A one-particle bond with moving nuclei: masses 60, 12 and 1 and charges 1/2, 1/2 and −1

In the 3D continuum (ħ = 1), three particles with masses 60, 12 and 1 and charges 1/2, 1/2 and −1 have
H = p₁²/120 + p₂²/24 + p₃²/2 + 1/(4r₁₂) − 1/(2r₁₃) − 1/(2r₂₃).
E is the bottom of the spectrum at zero total momentum.

Final and intermediate bounds are rounded outwards (lower ones down, upper ones up) unless uncertified, with their coefficients and those of P rounded in the safe direction. The gap comes from the printed bounds.

1. Trial states. Any state's mean energy bounds E from above. With R = r₁₂, take ψ² = Rⁿ exp(−r₁₃ − r₂₃ − (b − 1)R). Integrating out particle 3 leaves R the weight (3 + 3R + R²)Rⁿ⁺²e^(−bR), and a factor 1/r₁₃ replaces the bracket by 3 + 3R. Below, the integrals are in units of n!/bⁿ⁺¹. By parts, ψ = e^(−F) has ⟨pᵢ²⟩ = ⟨∇ᵢ²F⟩/2. With ⟨1/r₂₃⟩ = ⟨1/r₁₃⟩, that gives ⟨p₃²⟩ = ⟨1/r₁₃⟩ and ⟨p₁²⟩ = ⟨p₂²⟩ = ⟨2/r₁₃ + 2(b − 1)/R − n/R²⟩/4. The kinetic energy is T = 0.525⟨1/r₁₃⟩ + (2(b − 1)⟨1/R⟩ − n⟨1/R²⟩)/80, and the net attraction is V = ⟨1/r₁₃⟩ − (1/4)⟨1/R⟩. The best dilation gives −V²/(4T). A scan up to n = 24 suggests the last of these:
n = 0, b = 1.6: the norm is 6/1.6² + 18/1.6³ + 24/1.6⁴ ≈ 10.40039, and ⟨1/r₁₃⟩ ≈ (6/1.6² + 18/1.6³)/10.40039 ≈ 0.647887 and ⟨1/R⟩ ≈ (3/1.6 + 6/1.6² + 6/1.6³)/10.40039 ≈ 0.546479.
So T ≤ 0.34834, V ≥ 0.51126 and E ≤ −0.51126²/(4·0.34834) ≤ −0.18759.
n = 1, b = 2.2: the norm is 18/2.2² + 72/2.2³ + 120/2.2⁴ ≈ 15.60344, and ⟨1/r₁₃⟩ ≈ (18/2.2² + 72/2.2³)/15.60344 ≈ 0.67170, ⟨1/R⟩ ≈ (6/2.2 + 18/2.2² + 24/2.2³)/15.60344 ≈ 0.55758 and ⟨1/R²⟩ ≈ (3 + 6/2.2 + 6/2.2²)/15.60344 ≈ 0.44650.
So T ≤ 0.36379, V ≥ 0.53230 and E ≤ −0.53230²/(4·0.36379) ≤ −0.19471.
n = 4, b = 3.7: the norm is 90/3.7² + 630/3.7³ + 1680/3.7⁴ ≈ 27.9757, and ⟨1/r₁₃⟩ ≈ (90/3.7² + 630/3.7³)/27.9757 ≈ 0.67958, ⟨1/R⟩ ≈ (15/3.7 + 90/3.7² + 210/3.7³)/27.9757 ≈ 0.52810 and ⟨1/R²⟩ ≈ (3 + 15/3.7 + 30/3.7²)/27.9757 ≈ 0.33048.
So T ≤ 0.37591, V ≥ 0.54755 and E ≤ −0.54755²/(4·0.37591) ≤ −0.19939.

2. Fixed nuclei, from below. Dropping p₁² and p₂² can only lower E (Brattsev and Epstein). With r₁ and r₂ for r₁₃ and r₂₃, in units of length 2, E is at least 1/4 times the least value of ε + 0.5/R, where ε is the lowest level of h = −∇²/2 − 1/r₁ − 1/r₂ with centres R apart. Put ξ = (r₁ + r₂)/R, η = (r₂ − r₁)/R, x = η² and ψ = (ξ + c)^σ·e^(−pξ)P(x), with σ = 2R/(2p) − 1. Then hψ/ψ + 2p²/R² = (GP/P − f)/(2r₁r₂), where y = 1/(ξ + c),
f = σ[2pc + σ + 1 − 2(p(c² − 1) + cσ)y + (σ − 1)(c² − 1)y²] and GP = (1 − x)(p²P − 2P′ − 4xP″) + 4xP′.
By Barta's inequality, P > 0 and GP ≥ P·max f prove that h is at least −2p²/R². P comes from the power series, and a polynomial is nonnegative on [0, 1] if its coefficients' running sums are.
R = 0.81, p = 0.715: σ = 1.62/1.43 − 1 ≈ 0.13287, and c = 0.93 gives f ≤ 0.3273 − 0.0071y + 0.0156y² ≤ 0.3279 for 0 < y ≤ 1/1.93. P = 1 + 0.09x has GP − 0.3279P = 0.003325 + 0.04527425x − 0.04601025x² ≥ 0. So R²ε ≥ −1.02245.
R = 1.3, p = 1.07: σ = 2.6/2.14 − 1 ≈ 0.21495, and c = 0.9 gives f ≤ 0.676 + 0.005y + 0.033y² ≤ 0.688 for 0 < y ≤ 1/1.9. P = 1 + 0.22x has GP − 0.688P = 0.0169 + 0.275618x − 0.251878x² ≥ 0. So R²ε ≥ −2.2898.
R = 2.5, p = 1.77: σ = 5/3.54 − 1 ≈ 0.41243, and c = 0.9 gives f ≤ 1.897 − 0.028y + 0.047y² ≤ 1.897 for 0 < y ≤ 1/1.9. P = 1 + 0.617x + 0.111x² has GP − 1.897P = 0.0019 − 0.0003497x + 0.4241856x² − 0.3477519x³ ≥ 0. So R²ε ≥ −6.2658.

3. Between those distances. R²ε is concave, since in units of R the operator R²h is linear in R. So it lies above its chords, and for U = ε + 0.5/R:
R ≤ 0.50: the united atom gives R²ε ≥ −2R², and U ≥ −1.
0.50 to 0.81: R²ε ≥ 0.343 − 1.686R, so U ≥ 0.343/R² − 1.186/R ≥ −1.026, with the minimum at R ≈ 0.578.
0.81 to 1.3: R²ε ≥ 1.073 − 2.587R, so U ≥ 1.073/R² − 2.087/R ≥ −1.015, with the minimum at R ≈ 1.03.
1.3 to 2.5: R²ε ≥ 2.018 − 3.314R, so U ≥ 2.018/R² − 2.814/R ≥ −0.981, with the minimum at R ≈ 1.43.
R ≥ 2.5: ε rises with R (Lieb and Simon), so U ≥ −6.2658/2.5² ≥ −1.003.
So E ≥ −(1/4)·1.026 = −0.2565.

Result: −0.2565 ≤ E ≤ −0.19939. The gap is 28.6% of the trial state's total binding, 0.19939. The continuum starts with the atom of particles 1 and 3, at −(60/61)·(1/2)²/2 = −15/122. So the system is bound by at least 0.07643, against 0.06463 from n = 0. The exact fixed-nucleus curve, which guided each R and p, would give −0.238 as the lower bound (uncertified).